Six pairs in 12 levels of a triaxial oscillator, with constant pairing

A grain has 12 twofold levels at ε₁, …, ε₁₂ = 0, 0.8, 2.4, 3.1, 4.7, 5.5, 5.5, 7.9, 7.9, 8.6, 10.2, 11. With b_i† creating a pair in level i and n_i = b_i†b_i = 0 or 1, H = Σ 2ε_i n_i − Σ G_ij b_i†b_j, where G_ij = 0.2 for all i and j. Bound the lowest energy E of 12 electrons that are all paired (924 states).

Bounds are rounded outwards (lower ones down, upper ones up). Gaps come from the printed numbers.

The best single filling of six levels gives E ≤ 33 − 1.2 = 31.8. ⟨H⟩ is linear in the positive matrix P_ij = ⟨b_i†b_j⟩ of trace 6, and a single pair's energies are ≥ −0.29, 1.38, 4.55, 6.00, …, so E ≥ 6·(−0.29) = −1.74. Yang's cap of 6·7/12 = 7/2 on P's eigenvalues gives E ≥ (7/2)·(−0.29) + (5/2)·1.38 ≥ 2.43.

Projected BCS gives E ≤ 31.3479 and diagonalization gives E ≤ 31.3008, a gain of 0.4992 on the single filling, and gaps are shares of that. Minimizing ⟨H⟩ under more and more conditions that every state obeys (⪰ 0 marks a Gram matrix) gives lower bounds:
(1) P ⪰ 0, ⟨n_i⟩ ≤ 1 and Σ⟨n_i⟩ = 6 (78 moments, 30 ms): E ≥ 23.7066, gap 1521%. This optimum has |P(1,2)| = 1.00, above √((1 − ⟨n₁⟩)(1 − ⟨n₂⟩)) = √((1 − 1.00)(1 − 1.00)), which (2) forbids.
(2) Holes, ⟨b_i b_j†⟩ ⪰ 0 (78 moments, 40 ms): E ≥ 31.2866, gap 2.8%.
(3) Positive density matrices for all 66 sets of two levels (144 moments, 0.2 s): E ≥ 31.2866, no gain to these digits.
(4) ⟨n_i n_j⟩ ⪰ 0 and Σ_j ⟨n_i n_j⟩ = 6⟨n_i⟩ (144 moments, 0.2 s): E ≥ 31.2940, gap 1.4%. This optimum violates (5), with the eigenvalue −0.0071 at k = 6.
(5) The 24 matrices ⟨m b_i†b_j + (1 − m) b_j b_i†⟩ ⪰ 0, with m = n_k or 1 − n_k and i, j ≠ k (144 moments, 0.3 s): E ≥ 31.2959, gap 0.98%.
(6) Both halves of (5) separately, with Σ_(k≠i,j) ⟨n_k b_i†b_j⟩ = 5 P_ij for i ≠ j (804 moments, 0.9 s): E ≥ 31.2977, gap 0.62%.
At (5), dropping (2) gives 31.2788, (3) gives 31.2866 and (4) gives 31.2959.

Some of the moments at some of these optima (uncertified), beside the trial states':
optimum | (1) | (2) | (4) | (6) | projected BCS | diagonalization
⟨n₁⟩ | 1.00 | 1.00 | 1.00 | 1.00 | 1.00 | 1.00
⟨n₃⟩ | 1.00 | 0.99 | 0.99 | 0.99 | 0.99 | 0.99
⟨n₄⟩ | 1.00 | 0.99 | 0.99 | 0.99 | 0.99 | 0.99
⟨n₅⟩ | 1.00 | 0.96 | 0.96 | 0.96 | 0.95 | 0.96
⟨n₆⟩ | 0.43 | 0.51 | 0.52 | 0.52 | 0.52 | 0.52
⟨n₇⟩ | 0.43 | 0.51 | 0.52 | 0.52 | 0.52 | 0.52
⟨n₈⟩ | 0.04 | 0.01 | 0.01 | 0.01 | 0.01 | 0.01
⟨n₉⟩ | 0.04 | 0.01 | 0.01 | 0.01 | 0.01 | 0.01
⟨n₁₀⟩ | 0.03 | 0.01 | 0.01 | 0.01 | 0.01 | 0.01
⟨n₁₂⟩ | 0.01 | 0.003 | 0.002 | 0.002 | 0.002 | 0.002
P(6,1) | 0.66 | 0.03 | 0.03 | 0.03 | 0.03 | 0.03
P(6,5) | 0.66 | 0.14 | 0.13 | 0.14 | 0.15 | 0.13
P(6,7) | 0.43 | 0.49 | 0.48 | 0.47 | 0.46 | 0.47
P(6,8) | 0.13 | 0.07 | 0.06 | 0.06 | 0.06 | 0.06
P(6,12) | 0.07 | 0.03 | 0.03 | 0.03 | 0.03 | 0.03
P's top eigenvalue | 6.00 | 1.26 | 1.25 | 1.25 | 1.25 | 1.24

So E is 31.2977 to 31.3008, with the lower bound from step (6), whose own certificate isn't printed. Other sectors are bounded by separate runs of step (6) and of the trial states. With levels 6 and 7 blocked by single electrons (energy 5.5 + 5.5) and five pairs in the rest, the total is 31.9065 to 31.9068. Breaking that pair changes the energy by 0.6057 to 0.6091, against 0 without interaction. With levels 5 and 7 blocked by single electrons (energy 4.7 + 5.5) and five pairs in the rest, the total is 32.6971 to 32.6974. Breaking that pair changes the energy by 1.3963 to 1.3997, against 0.8 without interaction.